A lower bound worked in full for H₂I⁺ with I–H at 2.8 Å, (4e, 4o)

The model geometry is C2v, with these bond lengths in Å: each I–H 1.63. Angle: H1–I–H2 91°. From there I–H1 and I–H2 are set to 2.8 Å, the pieces moving rigidly. H is the Coulomb Hamiltonian of 4 electrons in the 4 natural orbitals of a ¹A₁ CASSCF/def2-SVP (core potential on I) solution, with 11 inner orbitals (5 a₁, 1 a₂, 3 b₁, 2 b₂) kept full.

Orbitals (C2v labels; main atomic weights):
1 (b₂), 2 (a₁): σ(I–H); I 5p 60%, H 1s 39%
3 (a₁), 4 (b₂): σ*(I–H); H 1s 60%, I 5p 38%

With E_pq = Σ_σ a†_pσ a_qσ, and leaving out the constant energy of the nuclei and inner orbitals, H = Σ h_pq E_pq + ½ Σ (pq|rs)(E_pq E_rs − δ_qr E_ps). The integrals below, rounded to whole millihartrees (mEh), define this finite model, whose lower bounds say nothing about the continuum. Those not related to them by permutation symmetry are zero.
h₁₁ = −1425, h₂₂ = −1424, h₃₃ = −1296, h₄₄ = −1290, h₁₄ = −135, h₂₃ = 135
(11|11) = 301, (22|22) = 300, (33|33) = 307, (44|44) = 306, (11|22) = 284, (11|33) = 285, (11|44) = 296, (22|33) = 297, (22|44) = 283, (33|44) = 295
(12|12) = 58, (13|13) = 61, (14|14) = 104, (23|23) = 102, (24|24) = 62, (34|34) = 95
(11|14) = 25, (11|23) = −11, (12|13) = 44, (12|24) = −45, (12|34) = −71, (13|24) = −61, (13|34) = −65, (14|22) = 12, (14|23) = −90, (14|33) = −15, (14|44) = −3, (22|23) = −26, (23|33) = 3, (23|44) = 14, (24|34) = 66

Enclose its lowest singlet energy E by a trial state and a certificate short enough to check.

Energy bounds are rounded outwards (lower ones down, upper ones up), and floors on eigenvalues and the certificate's constant are rounded down. Gaps come from the printed energies.

The determinant Φ with occupations |2200⟩ has E₀ = 2h₁₁ + 2h₂₂ + (11|11) + (22|22) + 4(11|22) − 2(12|12) = −4077. These orthogonal functions have its spin:
E₄₁²Φ/2, with coupling to Φ (14|14) = 104, lies −2h₁₁ + 2h₄₄ − (11|11) + (44|44) − 4(11|22) + 4(22|44) + 2(12|12) − 2(24|24) = 263 above it
E₃₂²Φ/2, with coupling to Φ (23|23) = 102, lies −2h₂₂ + 2h₃₃ − (22|22) + (33|33) − 4(11|22) + 4(11|33) + 2(12|12) − 2(13|13) = 261 above it
E₃₁E₄₂Φ, with squared norm 4 and coupling to Φ 4(13|24) − 2(14|23) = −64
E₃₁²E₄₂²Φ/4, with coupling to Φ 0
On Φ and these, H − E₀ has the lower triangle [0; 104, 263; 102, 0, 261; −64, 322, 322, 1302; 0, 102, 104, −64, 508]. The coefficients 1, −0.51, −0.51, 0.23, 0.19 give E ≤ −4077 − 212.6518/1.7679 ≤ −4197.28. Full CI, which is numerically exact, gives E ≤ −4233.000, so the correlation energy E₀ − E is 156.000 mEh.

On 4 electrons, H is a sum over pairs of K = (h + h′)/3 + v, where h and h′ act on the pair's two electrons and v is their repulsion. A singlet has on average 3 singlet and 3 triplet pairs. Each costs at least K's lowest eigenvalue for its spin (the D condition). The normalized pair 11 has 2×(−1425)/3 + 301 = −649.0, and 12 has (−1425 − 1424)/3 + 284 ± 58. Here are K's blocks, as rounded lower triangles, each with a floor on its eigenvalues that was proved by exact elimination.
Singlet 11, 14, 22, 23, 33, 44: [−649.0; −28.3, −505.0; 58.0, −63.6, −649.3; 62.2, −132.0, 26.9, −507.7; 61.0, −91.9, 102.0, 67.9, −557.0; 104.0, −67.9, 62.0, 93.3, 95.0, −554.0] ≥ −733.9
Singlet 12, 13, 24, 34: [−607.7; 78.0, −561.0; −78.0, −161.0, −559.7; −151.0, −125.0, 125.0, −472.0] ≥ −721.4
Triplet 12, 13, 24, 34: [−723.7; −10.0, −683.0; −12.0, 19.0, −683.7; 29.0, −5.0, −7.0, −662.0] ≥ −737.1
Triplet 14, 23: [−713.0; −10.0, −711.7] ≥ −722.4
So E ≥ −3×733.9 − 3×737.1 = −4413.0, a gap of 115% of the correlation energy.

Holes give the Q condition. The full shell has the Fock elements F₁₁ = −1425 + 301 + 2×284 − 58 + 2×285 − 61 + 2×296 − 104 = 383, F₂₂ = −1424 + 300 + 2×284 − 58 + 2×297 − 102 + 2×283 − 62 = 382, F₃₃ = −1296 + 307 + 2×285 − 61 + 2×297 − 102 + 2×295 − 95 = 507, F₄₄ = −1290 + 306 + 2×296 − 104 + 2×283 − 62 + 2×295 − 95 = 503, F₁₄ = −9 and F₂₃ = 8, and the energy tr(h + F) = −3660. Its 4 holes have −F for h and the same repulsion, and form 3 singlet and 3 triplet pairs.
Singlet 11, 14, 22, 23, 33, 44: [45.7; 39.6, 104.7; 58.0, −63.6, 45.3; 62.2, −132.0, −40.5, 102.7; 61.0, −91.9, 102.0, 0.5, −31.0; 104.0, 0, 62.0, 93.3, 95.0, −29.3] ≥ −183.9
Singlet 12, 13, 24, 34: [87.0; 30.3, 49.3; −30.0, −161.0, 50.0; −151.0, −77.0, 77.3, 53.3] ≥ −111.4
Triplet 12, 13, 24, 34: [−29.0; −57.7, −72.7; −60.0, 19.0, −74.0; 29.0, −53.0, −54.7, −136.7] ≥ −184.9
Triplet 14, 23: [−103.3; −10.0, −101.3] ≥ −112.4
So E ≥ −3660 − 3×183.9 − 3×184.9 = −4766.4, a gap of 342%.

Subtracting squares first does better. Let γ_pq = ⟨E_pq⟩ and Γ_pq,rs = Σ_στ ⟨a†_pσ a†_qτ a_sτ a_rσ⟩ = Γ_qp,sr = Γ_rs,pq in a real state, so that ⟨H⟩ = Σ h_pq γ_pq + ½ Σ (pr|qs) Γ_pq,rs. ‖B‖² is ⟨B†B⟩ summed over any spin components, and P†_pq = a†_p↑a†_q↓ + a†_q↑a†_p↓ (one term if p = q).
s₁ = ‖P†₁₂ − 0.71P†₂₄ + 0.68P†₁₃ − 0.56P†₃₄‖² = 4.5602 − 1.4624γ₁₁ − 1.5041γ₂₂ − 0.776γ₃₃ − 0.8177γ₄₄ + 2.1816γ₁₄ − 2.1552γ₂₃ + Γ₁₂,₁₂ + Γ₁₂,₂₁ + 0.4624Γ₁₃,₁₃ + 0.4624Γ₁₃,₃₁ + 0.5041Γ₂₄,₂₄ + 0.5041Γ₂₄,₄₂ + 0.3136Γ₃₄,₃₄ + 0.3136Γ₃₄,₄₃ + 1.36Γ₁₂,₁₃ − 1.42Γ₁₂,₂₄ + 1.36Γ₁₂,₃₁ − 1.12Γ₁₂,₃₄ − 1.42Γ₁₂,₄₂ − 1.12Γ₁₂,₄₃ − 0.9656Γ₁₃,₂₄ − 0.7616Γ₁₃,₃₄ − 0.9656Γ₁₃,₄₂ − 0.7616Γ₁₃,₄₃ + 0.7952Γ₂₄,₃₄ + 0.7952Γ₂₄,₄₃
s₂ = ‖E₁₄ − 0.87E₂₃ − 0.6E₃₂ + 0.59E₄₁‖² = 0.3481γ₁₁ + 0.36γ₂₂ + 0.7569γ₃₃ + γ₄₄ + 1.3481Γ₁₄,₄₁ + 1.1169Γ₂₃,₃₂ + 1.18Γ₁₁,₄₄ − 2.2266Γ₁₂,₄₃ − 2.448Γ₁₃,₄₂ + 1.044Γ₂₂,₃₃
s₃ = ‖P†₁₁ + 0.8P†₂₂ + 0.5P†₄₄ + 0.37P†₃₃‖² = 2.0269 − γ₁₁ − 0.64γ₂₂ − 0.1369γ₃₃ − 0.25γ₄₄ + 0.5Γ₁₁,₁₁ + 0.32Γ₂₂,₂₂ + 0.06845Γ₃₃,₃₃ + 0.125Γ₄₄,₄₄ + 0.8Γ₁₁,₂₂ + 0.37Γ₁₁,₃₃ + 0.5Γ₁₁,₄₄ + 0.296Γ₂₂,₃₃ + 0.4Γ₂₂,₄₄ + 0.185Γ₃₃,₄₄
s₄ = ‖P†₁₃ − 0.92P†₁₂ − 0.65P†₂₄ + 0.4P†₃₄‖² = 4.8578 − 1.8464γ₁₁ − 1.2689γ₂₂ − 1.16γ₃₃ − 0.5825γ₄₄ − 1.996γ₁₄ + 2.36γ₂₃ + 0.8464Γ₁₂,₁₂ + 0.8464Γ₁₂,₂₁ + Γ₁₃,₁₃ + Γ₁₃,₃₁ + 0.4225Γ₂₄,₂₄ + 0.4225Γ₂₄,₄₂ + 0.16Γ₃₄,₃₄ + 0.16Γ₃₄,₄₃ − 1.84Γ₁₂,₁₃ + 1.196Γ₁₂,₂₄ − 1.84Γ₁₂,₃₁ − 0.736Γ₁₂,₃₄ + 1.196Γ₁₂,₄₂ − 0.736Γ₁₂,₄₃ − 1.3Γ₁₃,₂₄ + 0.8Γ₁₃,₃₄ − 1.3Γ₁₃,₄₂ + 0.8Γ₁₃,₄₃ − 0.52Γ₂₄,₃₄ − 0.52Γ₂₄,₄₃
s₅ = ‖E₂₃ + 0.53E₄₄ + 0.44E₃₂ − 0.28E₄₁‖² = 0.0784γ₁₁ + 0.1936γ₂₂ + γ₃₃ + 0.2809γ₄₄ − 0.2968γ₁₄ + 0.0784Γ₁₄,₄₁ + 1.1936Γ₂₃,₃₂ + 0.2809Γ₄₄,₄₄ − 0.56Γ₁₂,₄₃ − 0.2464Γ₁₃,₄₂ − 0.2968Γ₁₄,₄₄ + 0.88Γ₂₂,₃₃ + 1.5264Γ₂₄,₃₄
s₆ = ‖P†₂₂ − 0.85P†₁₄ + 0.42P†₃₃‖² = 2.6214 − 0.7225γ₁₁ − γ₂₂ − 0.1764γ₃₃ − 0.7225γ₄₄ + 0.7225Γ₁₄,₁₄ + 0.7225Γ₁₄,₄₁ + 0.5Γ₂₂,₂₂ + 0.0882Γ₃₃,₃₃ − 1.7Γ₁₄,₂₂ − 0.714Γ₁₄,₃₃ + 0.42Γ₂₂,₃₃
s₇ = ‖P†₁₁ + 0.75P†₂₃ + 0.42P†₄₄‖² = 2.3014 − γ₁₁ − 0.5625γ₂₂ − 0.5625γ₃₃ − 0.1764γ₄₄ + 0.5Γ₁₁,₁₁ + 0.5625Γ₂₃,₂₃ + 0.5625Γ₂₃,₃₂ + 0.0882Γ₄₄,₄₄ + 1.5Γ₁₁,₂₃ + 0.42Γ₁₁,₄₄ + 0.63Γ₂₃,₄₄

In ⟨H⟩ − 37s₁ − 23s₂ − 44.3s₃ − 6s₄ − 11s₅ − 18.4s₆ − 15.2s₇, these coefficients change:
constant: −4.5602×37 − 2.0269×44.3 − 4.8578×6 − 2.6214×18.4 − 2.3014×15.2 ≥ −370.89
γ₁₁: −1425 + 1.4624×37 − 0.3481×23 + 44.3 + 1.8464×6 − 0.0784×11 + 0.7225×18.4 + 15.2 ≈ −1295.89
γ₂₂: −1424 + 1.5041×37 − 0.36×23 + 0.64×44.3 + 1.2689×6 − 0.1936×11 + 18.4 + 0.5625×15.2 ≈ −1315.84
γ₃₃: −1296 + 0.776×37 − 0.7569×23 + 0.1369×44.3 + 1.16×6 − 11 + 0.1764×18.4 + 0.5625×15.2 ≈ −1270.88
γ₄₄: −1290 + 0.8177×37 − 23 + 0.25×44.3 + 0.5825×6 − 0.2809×11 + 0.7225×18.4 + 0.1764×15.2 ≈ −1255.29
γ₁₄: −270 − 2.1816×37 + 1.996×6 + 0.2968×11 ≈ −335.48
γ₂₃: 270 + 2.1552×37 − 2.36×6 ≈ 335.58
Γ₁₁,₁₁: 150.5 − 0.5×44.3 − 0.5×15.2 = 120.75
Γ₁₂,₁₂: 284 − 37 − 0.8464×6 ≈ 241.92
Γ₁₂,₂₁: 58 − 37 − 0.8464×6 ≈ 15.92
Γ₁₃,₁₃: 285 − 0.4624×37 − 6 ≈ 261.89
Γ₁₃,₃₁: 61 − 0.4624×37 − 6 ≈ 37.89
Γ₁₄,₁₄: 296 − 0.7225×18.4 ≈ 282.71
Γ₁₄,₄₁: 104 − 1.3481×23 − 0.0784×11 − 0.7225×18.4 ≈ 58.84
Γ₂₂,₂₂: 150 − 0.32×44.3 − 0.5×18.4 ≈ 126.62
Γ₂₃,₂₃: 297 − 0.5625×15.2 = 288.45
Γ₂₃,₃₂: 102 − 1.1169×23 − 1.1936×11 − 0.5625×15.2 ≈ 54.63
Γ₂₄,₂₄: 283 − 0.5041×37 − 0.4225×6 ≈ 261.81
Γ₂₄,₄₂: 62 − 0.5041×37 − 0.4225×6 ≈ 40.81
Γ₃₃,₃₃: 153.5 − 0.06845×44.3 − 0.0882×18.4 ≈ 148.84
Γ₃₄,₃₄: 295 − 0.3136×37 − 0.16×6 ≈ 282.44
Γ₃₄,₄₃: 95 − 0.3136×37 − 0.16×6 ≈ 82.44
Γ₄₄,₄₄: 153 − 0.125×44.3 − 0.2809×11 − 0.0882×15.2 ≈ 143.03
Γ₁₁,₂₂: 58 − 0.8×44.3 = 22.56
Γ₁₁,₂₃: 88 − 1.5×15.2 = 65.2
Γ₁₁,₃₃: 61 − 0.37×44.3 ≈ 44.61
Γ₁₁,₄₄: 104 − 1.18×23 − 0.5×44.3 − 0.42×15.2 ≈ 48.33
Γ₁₂,₁₃: −22 − 1.36×37 + 1.84×6 = −61.28
Γ₁₂,₂₄: −90 + 1.42×37 − 1.196×6 ≈ −44.64
Γ₁₂,₃₁: 88 − 1.36×37 + 1.84×6 = 48.72
Γ₁₂,₃₄: −122 + 1.12×37 + 0.736×6 ≈ −76.14
Γ₁₂,₄₂: 24 + 1.42×37 − 1.196×6 ≈ 69.36
Γ₁₂,₄₃: −180 + 1.12×37 + 2.2266×23 + 0.736×6 + 0.56×11 ≈ −76.77
Γ₁₃,₂₄: −142 + 0.9656×37 + 1.3×6 ≈ −98.47
Γ₁₃,₃₄: −130 + 0.7616×37 − 0.8×6 ≈ −106.62
Γ₁₃,₄₂: −180 + 0.9656×37 + 2.448×23 + 1.3×6 + 0.2464×11 ≈ −77.46
Γ₁₃,₄₃: −30 + 0.7616×37 − 0.8×6 ≈ −6.62
Γ₁₄,₂₂: −90 + 1.7×18.4 = −58.72
Γ₁₄,₃₃: −130 + 0.714×18.4 ≈ −116.86
Γ₁₄,₄₄: −6 + 0.2968×11 ≈ −2.74
Γ₂₂,₃₃: 102 − 1.044×23 − 0.296×44.3 − 0.88×11 − 0.42×18.4 ≈ 47.47
Γ₂₂,₄₄: 62 − 0.4×44.3 = 44.28
Γ₂₃,₄₄: 132 − 0.63×15.2 ≈ 122.42
Γ₂₄,₃₄: 28 − 0.7952×37 + 0.52×6 − 1.5264×11 ≈ −15.09
Γ₂₄,₄₃: 132 − 0.7952×37 + 0.52×6 ≈ 105.7
Γ₃₃,₄₄: 95 − 0.185×44.3 ≈ 86.8
Sharing each, unrounded, among its equal moments gives new integrals, and a new K.
Singlet 11, 14, 22, 23, 33, 44: [−622.43; −43.72, −508.85; 22.56, −41.52, −623.98; 46.10, −132.00, 42.33, −519.16; 44.61, −82.63, 47.47, 83.34, −549.56; 48.33, −81.01, 44.28, 86.57, 86.80, −550.80] ≥ −647.31
Singlet 12, 13, 24, 34: [−612.73; 49.65, −555.81; −43.55, −87.97, −554.42; −76.46, −112.53, 101.23, −477.18] ≥ −647.26
Triplet 12, 13, 24, 34: [−644.58; 0.93, −631.59; −1.09, −10.51, −636.04; 0.31, 5.91, −4.46, −642.06] ≥ −644.89
Triplet 14, 23: [−626.52; −10.00, −628.42] ≥ −637.52
So E ≥ −370.89 − 3×647.31 − 3×644.89 = −4247.49, a gap of 9.3%, and with the short trial state −4247.49 ≤ E ≤ −4197.28.

What each square buys, with the weights optimized afresh each time:
square | E ≥ with those up to it | E ≥ with all but it
s₁ | −4369.9 | −4334.7
s₂ | −4309.8 | −4338.6
s₃ | −4269.4 | −4294.4
s₄ | −4263.4 | −4258.3
s₅ | −4259.9 | −4259.8
s₆ | −4255.0 | −4257.1
s₇ | −4246.7 | −4255.0

A semidefinite program over all squares of aa, a†a† and a†a (DQG) certifies −4236.48 (a gap of 2.2%, in 0.03 s). Adding T1 and T2′, the sums of two squares of cubic operators whose three-electron terms cancel, gives −4233.112 (a gap of 0.072%, in 0.07 s).